An exciton in one subband of a thick well

The attraction v is the mean of 1/√(r² + z²) over a Gaussian separation z with standard deviation w = 1. In excitonic units the relative motion in the continuum plane has H = −½∇² + V, with V = −v. Enclose E, the lowest level with angular momentum m = 0.

Bounds are rounded outwards (lower ones down, upper ones up), and coefficients so as to lower each tangent and raise the parabola. Gaps and percentages come from the printed numbers.

Near 0, v ≈ 0.7979 ln(2.119/r), and far out v ≈ 1/r − 0.5/r³. Since V ≥ −1/r, the Coulomb level with no nodes, n = 1/2, gives E ≥ −1²/(2·0.5²) = −2. V is convex in 1/r, so it lies above its tangent at r = 0.61, −0.434 − 0.4031/r. Hence E ≥ −0.434 − 0.4031²/(2·0.5²) ≥ −0.759. V is concave in r², so it lies below the parabola −0.854 + 0.1235r² that touches at r = 1.4. Its frequency is ω = √0.247, so E ≤ −0.854 + ω ≤ −0.357.

The positive function ψ = (r + 0.54)^(0.5292) exp(−1.078r) has
  Hψ/ψ = V − 0.581042 + 0.049/r + 1.0604776/(r + 0.54) + 0.12457368/(r + 0.54)².
Interval arithmetic shows that this exceeds −0.583 everywhere, so by Barta's theorem E does too.
Some values, each from the unrounded v:
r | r·v | V | tangent | parabola | Hψ/ψ
0.04 | 0.127 | −3.17 | −10.5 | −0.854 | −0.326
0.1 | 0.244 | −2.44 | −4.47 | −0.853 | −0.573
0.3 | 0.479 | −1.60 | −1.78 | −0.843 | −0.574
0.6 | 0.663 | −1.10 | −1.11 | −0.810 | −0.578
0.9 | 0.765 | −0.850 | −0.882 | −0.754 | −0.580
1 | 0.790 | −0.790 | −0.837 | −0.731 | −0.581
2 | 0.913 | −0.457 | −0.636 | −0.360 | −0.576
3 | 0.954 | −0.318 | −0.568 | 0.258 | −0.573
6 | 0.987 | −0.164 | −0.501 | 3.59 | −0.572

Temple's E ≥ ⟨H⟩ − variance/(ρ − ⟨H⟩) needs a floor ρ under all but one level of m = 0. The tangent at r = 2.6, with n = 3/2, gives −0.036 − 0.8487²/(2·1.5²) ≥ −0.1961. That is used as ρ. The trial φ = (1 + 1.3r)exp(−1.3r) has Hφ = (1.69 − 1.0985r)exp(−1.3r) + Vφ, so ⟨H⟩ ≈ 0.28166667 − 0.85642244 = −0.57475577, the first term being kinetic, with variance 0.008804. Subtracting 0.008804/0.3787 gives E ≥ −0.599.

Lehmann's and Ritz's bounds from (1 + αr)exp(−αr), with a geometric sequence of α chosen afresh in each row. The moments (uncertified) are Ritz's, and the variance is that of the mixture with the highest Temple bound. Gaps are relative to the binding at the best upper bound.
functions | first α | ratio | ⟨r⟩ | ⟨v⟩ | variance | lower | upper | gap/binding | seconds, given the α
1 | 1.3 | – | 1.20 | 0.856 | 0.0088 | −0.599 | −0.574 | 0.043 | 0.04
2 | 1.2 | 3 | 1.25 | 0.840 | 0.0011 | −0.5788 | −0.5758 | 0.0052 | 0.02
3 | 1.2 | 3 | 1.25 | 0.841 | 7.0e-4 | −0.5776 | −0.5758 | 0.0031 | 0.03
5 | 0.6 | 2 | 1.24 | 0.847 | 1.4e-4 | −0.57644 | −0.57607 | 6.4e-4 | 0.04
8 | 0.6 | 2 | 1.24 | 0.847 | 8.4e-6 | −0.576089 | −0.576071 | 3.1e-5 | 0.06
12 | 0.7 | 1.5 | 1.24 | 0.847 | 3.4e-6 | −0.5760803 | −0.5760725 | 1.4e-5 | 0.09
17 | 0.5 | 1.5 | 1.24 | 0.847 | 1.2e-7 | −0.57607313 | −0.57607285 | 4.9e-7 | 0.1

So −0.57607313 ≤ E ≤ −0.57607285. Half of the variance comes from r < 0.074 with one function, and from r < 0.0017 with 17. Relative to the binding energy, the earlier lower bounds fall short of the best upper one by 247% (Coulomb), 32% (tangent) and 1.2% (Barta).

Varying w:
w | tangent | parabola | lower | upper
0.35 | −1.267 | −0.457 | −0.94103 | −0.94099
0.7 | −0.921 | −0.398 | −0.69091 | −0.69084
1 | −0.759 | −0.357 | −0.57608 | −0.57607
1.4 | −0.624 | −0.315 | −0.47905 | −0.47904
2.8 | −0.3994 | −0.2297 | −0.31607 | −0.31605